Temple's bound by hand for the lowest S level of charges −1, −1, +3 with masses 4, 1, ∞

Particles 1, 2 and 3 have charges −1, −1, +3 and masses 4, 1, ∞, and move in continuous space. With ħ = 1,
H = p₁²/8 + p₂²/2 − 3/r₁ − 3/r₂ + 1/r₁₂,
where r₁ and r₂ are measured from particle 3.
The S sector has L = 0 and even parity. Its continuum starts at E∞ = −18, the 1s energy of the pair (1, 3). Enclose its lowest level E₁ with a single exponential, relative to the binding energy B = E∞ − E₁.

Bounds are rounded outwards (lower ones down, upper ones up). Gaps and the final percentages come from the printed numbers.

The next level. Removing the positive term 1/r₁₂ lowers the first levels to −22.5 (1s1s), −19.125 (1s2s) and −18.5 (1s3s). On 1s1s and 1s2s, r₁₂ has the matrix D ≈ [0.5197, −0.1823; −0.1823, 2.005], and by Cauchy–Schwarz 1/r₁₂ is at least the operator that is D⁻¹ on them and 0 elsewhere (Bazley's projection). Adding D⁻¹ to their energies gives [−20.512, 0.181; 0.181, −18.610], with eigenvalues −20.529 and −18.593. 1s3s and the higher states stay put, so, rounding down, E₂ ≥ −18.6. With no level in between, (H − E₁)(H + 18.6) ≥ 0, which is Temple's E₁ ≥ ⟨H⟩ − σ²/(−18.6 − ⟨H⟩) for a state with ⟨H⟩ < −18.6 and variance σ².

An uncorrelated function. Take φ = exp(−12r₁ − 2r₂), with θᵢ the angle at particle i:
Hφ/φ = −20 − 1/r₂ + 1/r₁₂.
Here ⟨1/r₂⟩ = 2 and ⟨1/r₁₂⟩ = 660/343, so ⟨H⟩ ≈ −20.00000 − 2.00000 + 1.92420 = −20.0758, which rounds up to −20.075. Also ⟨1/r₁₂²⟩ = 10656/1225 − (41472/42875) ln(6) ≈ 6.966, ⟨1/r₂²⟩ = 8 and ⟨1/(r₂r₁₂)⟩ = 312/49. The covariances of 1/r₂ and 1/r₁₂ are
[4.000, 2.519; 2.519, 3.263].
Weighted by the coefficients in Hφ/φ, the diagonal gives 4.000 + 3.263 and the cross terms −5.038, so σ² ≈ 2.23. Subtracting 2.23/1.475 gives −21.59 ≤ E₁ ≤ −20.075.

A correlated function. Take φ = exp(−12r₁ − 2.8r₂ + 0.45r₁₂):
Hφ/φ ≈ −22.04656 − 0.2/r₂ + 0.4375/r₁₂ + 1.35 cos θ₁ + 1.26 cos θ₂.
Here ⟨1/r₂⟩ ≈ 2.3723, ⟨1/r₁₂⟩ ≈ 2.2114, ⟨cos θ₁⟩ ≈ 0.22178 and ⟨cos θ₂⟩ ≈ 0.95050, so ⟨H⟩ ≈ −22.04656 − 0.47446 + 0.96749 + 0.29940 + 1.19763 = −20.0565, which rounds up to −20.056. The covariances of 1/r₂, 1/r₁₂, cos θ₁ and cos θ₂ are
[5.787, 3.215, 0.2679, −0.1776; 3.215, 4.094, −0.03317, −0.1421; 0.2679, −0.03317, 0.3188, −0.01185; −0.1776, −0.1421, −0.01185, 0.01852].
Weighted by the coefficients in Hφ/φ, the diagonal gives 0.2315 + 0.7836 + 0.5810 + 0.0294 and the cross terms −0.8539, so σ² ≈ 0.772. Subtracting 0.772/1.456 gives −20.587 ≤ E₁ ≤ −20.056.

For scale, a separate calculation with 91 Hylleraas terms gives −20.09862 ≤ E₁ ≤ −20.09820, whose upper end gives B ≈ 2.10. These are several choices of exp(−αr₁ − βr₂ + γr₁₂), some tuned on a coarse grid:
choice | α, β, γ | E₁ ≤ | σ² | E₁ ≥ | gap/B
hydrogenic | 12, 3, 0 | −19.716 | 6.44 | −25.49 | 2.7
tuned for ⟨H⟩ at γ = 0 | 12, 2.2, 0 | −20.077 | 2.27 | −21.62 | 0.73
tuned for Temple at γ = 0 | 12, 2, 0 | −20.075 | 2.23 | −21.59 | 0.72
tuned for ⟨H⟩ | 12, 2.4, 0.3 | −20.090 | 0.948 | −20.727 | 0.30
tuned for Temple | 12, 2.8, 0.45 | −20.056 | 0.772 | −20.587 | 0.25
exact cusps | 12, 3, 0.8 | −20.034 | 1.7912 | −21.284 | 0.60

One more term, ψ = (1 + t f) exp(−12r₁ − 2.8r₂ + 0.45r₁₂), with t chosen for the lower bound:
f | t | E₁ ≤ | σ² | E₁ ≥ | gap/B
r₁₂² | −0.092 | −20.024 | 0.698 | −20.515 | 0.23
r₁r₂ cos θ₃ | 0.39 | −20.066 | 0.465 | −20.384 | 0.15
r₂ | 0.075 | −20.070 | 0.732 | −20.568 | 0.24
r₂² | 0.3 | −20.073 | 0.641 | −20.509 | 0.21
The table leaves out f = r₁₂, (r₁ − r₂)², r₁r₂, r₁ and (r₁₂ − r₂), each of which removes under 3% of the lower bound's error. For f = r₁r₂ cos θ₃, in Lehmann's form, E₁ ≥ −18.6 + ‖(H + 18.6)ψ‖²/⟨ψ|H + 18.6|ψ⟩ ≈ −18.6 − (2.8929 − 1.4206t + 1.7770t²)/(1.4565 + 0.044397t − 0.071873t²), which at t = 0.39 is at least −20.384.

Measured from −20.09820, that function's upper bound is 1.5% of B higher and its lower bound 14% lower, against 110% without repulsion. Bazley's small matrix itself gives E₁ ≥ −20.53, which is 21% lower.